Second-order bounds on the B4–C5 spin correlation in 1,4-azaborine

1,4-Azaborine, C₄H₆BN, is the planar ring NH–CH–CH–BH–CH–CH, numbered 1 to 6 in that order. The ring atoms lie on a circle in the yz plane, with z pointing from its centre to N1 and numbers increasing from +z towards +y, and outside bonds are radial. Its bonds, and their symmetric copies, are N1–C2 = 1.36, C2–C3 = 1.37, C3–B4 = 1.53, N–H = 1.01, C–H = 1.09 and B–H = 1.19 Å. Ĥ is the Coulomb Hamiltonian of 6 π electrons (36 more are frozen) in 6 orbitals: π₁² π₂² π₃² of Hartree–Fock (RHF) in cc-pVDZ, and the 3 virtual π combinations closest to the STO-3G space. Its rounded integrals define a finite-basis problem, not the continuum one. Energies are in Eh, with totals counted from E(RHF) = −234.116 Eh. The Fock levels are π₁ −0.572 (58% on N1), π₂ −0.350 (28% each on C2 and C6), π₃ −0.321 (27% each on C3 and C5), π₄ 0.222 (44% on B4), π₅ 0.265 (28% each on C3 and C5) and π₆ 0.465 (37% on B4). Percentages are uncertified weights of orbitals on atoms and, below, of vectors in excitations i → a of the RHF determinant (only the largest are listed).

ψ is the lowest of 95 ¹A₁ states (in C₂v), and A is the B4–C5 spin correlation, the scalar product of the π spins on the two atoms, averaged over its C₂v images. Operators are projected on these states. Atomic orbitals are the valence STO-3G functions, projected on the active orbitals and Löwdin-orthogonalized. Enclose ⟨A⟩ in ψ with a width quadratic in the error of the trial states φ: configuration interaction truncated by excitation rank. A sharp floor under the second level may be used. Bounds are rounded outwards. Widths are taken from the printed bounds; other table entries, intermediate steps and diagnostics use unrounded values.

As exceptions, shares of the width and ratios quoted in the text come from the printed numbers. The bound s on the sine of φ's angle to ψ is rounded up.

On the ¹A₁ states, verified factorizations give A₋ = −0.5 ≤ A ≤ A₊ = 0.25. The second ¹A₁ level (73% π₃ → π₄), rounded down, is β = 0.240. A verified Cholesky factorization of Ĥ − β plus a rank-one term proves that only ψ lies below it (this step needs the whole matrix, and is not timed below). Let E and a be the means in φ, r = (Ĥ − E)φ, σ = ‖r‖ and f = (A − a)φ. By Temple and Eckart, the sine of φ's angle to ψ is at most s = σ/√(σ² + (β − E)²).

For x ⊥ φ, subtracting [Ĥ, |x⟩⟨φ| − |φ⟩⟨x|] from A leaves ⟨A⟩ unchanged since ψ is an eigenstate (the hypervirial theorem). In φ, the mean becomes a′ = a − 2⟨r, x⟩ and the spread ρ = ‖f − Kx‖, where K is Ĥ − E projected off φ. Splitting ψ along and across φ then puts ⟨A⟩ between a′ ∓ 2sρ + s²(A∓ − a′ ∓ 2σ‖x‖), and solving Kx ≈ f removes the term linear in s.

CISDTQ has E = −0.0488 and σ = 0.003503, so s = 0.003503/√(0.003503² + 0.2888²) ≈ 0.0122. It has a = −0.101394, ‖f‖ = 0.1963 and ⟨r, f⟩ = 8.86×10⁻⁶. On f, K has mean 0.59514 and root mean square 0.67671, so the best multiple is x = (0.59514/0.67671²) f = 1.30 f, with ρ = 0.1963×√(1 − (0.59514/0.67671)²) ≈ 0.093. With x minimizing ρ among m vectors f, Kf, …:
m | ms | ρ | ‖x‖ | a′ | 2sρ | lower | upper
0 | – | 0.196 | 0 | −0.101394 | 0.00476 | −0.1063 | −0.0965
1 | 0.7 | 0.0935 | 0.255 | −0.101417 | 0.00227 | −0.1038 | −0.0990
2 | 2 | 0.0443 | 0.408 | −0.101424 | 0.00108 | −0.1026 | −0.1002
4 | 3 | 0.00990 | 0.482 | −0.101429 | 0.000240 | −0.10173 | −0.10113
8 | 4 | 0.000736 | 0.489 | −0.101425 | 1.79×10⁻⁵ | −0.10151 | −0.10135
16 | 7 | 2.51×10⁻⁶ | 0.489 | −0.101425 | 6.09×10⁻⁸ | −0.10149 | −0.10137

At m = 16 the bounds are −0.101425 − 6.09×10⁻⁸ − 0.000147×(0.3986 + 0.0034) and −0.101425 + 6.09×10⁻⁸ + 0.000147×(0.3514 + 0.0034). The two terms in ρ are then 0.10% of the width, against 97% at m = 0. The last x is 59% π₃ → π₄, 16% π₂ π₃ → π₄ π₅ and 6.4% π₃² → π₄ π₆, and its largest contributions to a′ − a are −1.5×10⁻⁵ (π₁² π₂² π₃ → π₄ π₅² π₆²), −1.0×10⁻⁵ (π₁² π₂² π₃² → π₄² π₅² π₆²) and −2.8×10⁻⁶ (π₁² π₂² π₃ → π₄² π₅² π₆).

Diagonalization gives −0.101426, from which these errors are counted. Each row uses the first m within 15% of its best width, and the last column divides its width by 0.0160, the distance from RHF's −0.0854 to the uncertified true −0.1014 (A₋ or A₊ marks a bound no better than that):
φ | dimension | σ | s | error of a | of the last a′ | width at m = 0 | m used | lower | upper | relative width
RHF | 1 | 0.203 | 0.647 | 0.016 | −0.00042 | 0.74 | 4 | −0.38 | 0.16 | 34
CISD | 31 | 0.0499 | 0.172 | 0.0020 | 3.4×10⁻⁵ | 0.16 | 8 | −0.115 | −0.089 | 1.6
CISDT | 64 | 0.0432 | 0.149 | 0.00065 | −1.6×10⁻⁵ | 0.14 | 8 | −0.112 | −0.092 | 1.2
CISDTQ | 89 | 0.00350 | 0.0122 | 3.2×10⁻⁵ | 2.1×10⁻⁷ | 0.0098 | 16 | −0.10149 | −0.10137 | 0.0075
CISDTQ5 | 94 | 0.00242 | 0.00839 | 1.1×10⁻⁵ | <10⁻⁸ | 0.0068 | 16 | −0.101454 | −0.101400 | 0.0034

From CISD to CISDTQ5, s falls 21-fold, the plain width 24-fold and the corrected one 480-fold. The RHF value, −0.0853758, is first excluded by CISD, and CISDTQ5 proves that correlation in this space lowers ⟨A⟩ by 0.016024 to 0.016079. ⟨A⟩ is negative, as CISD is the first to prove.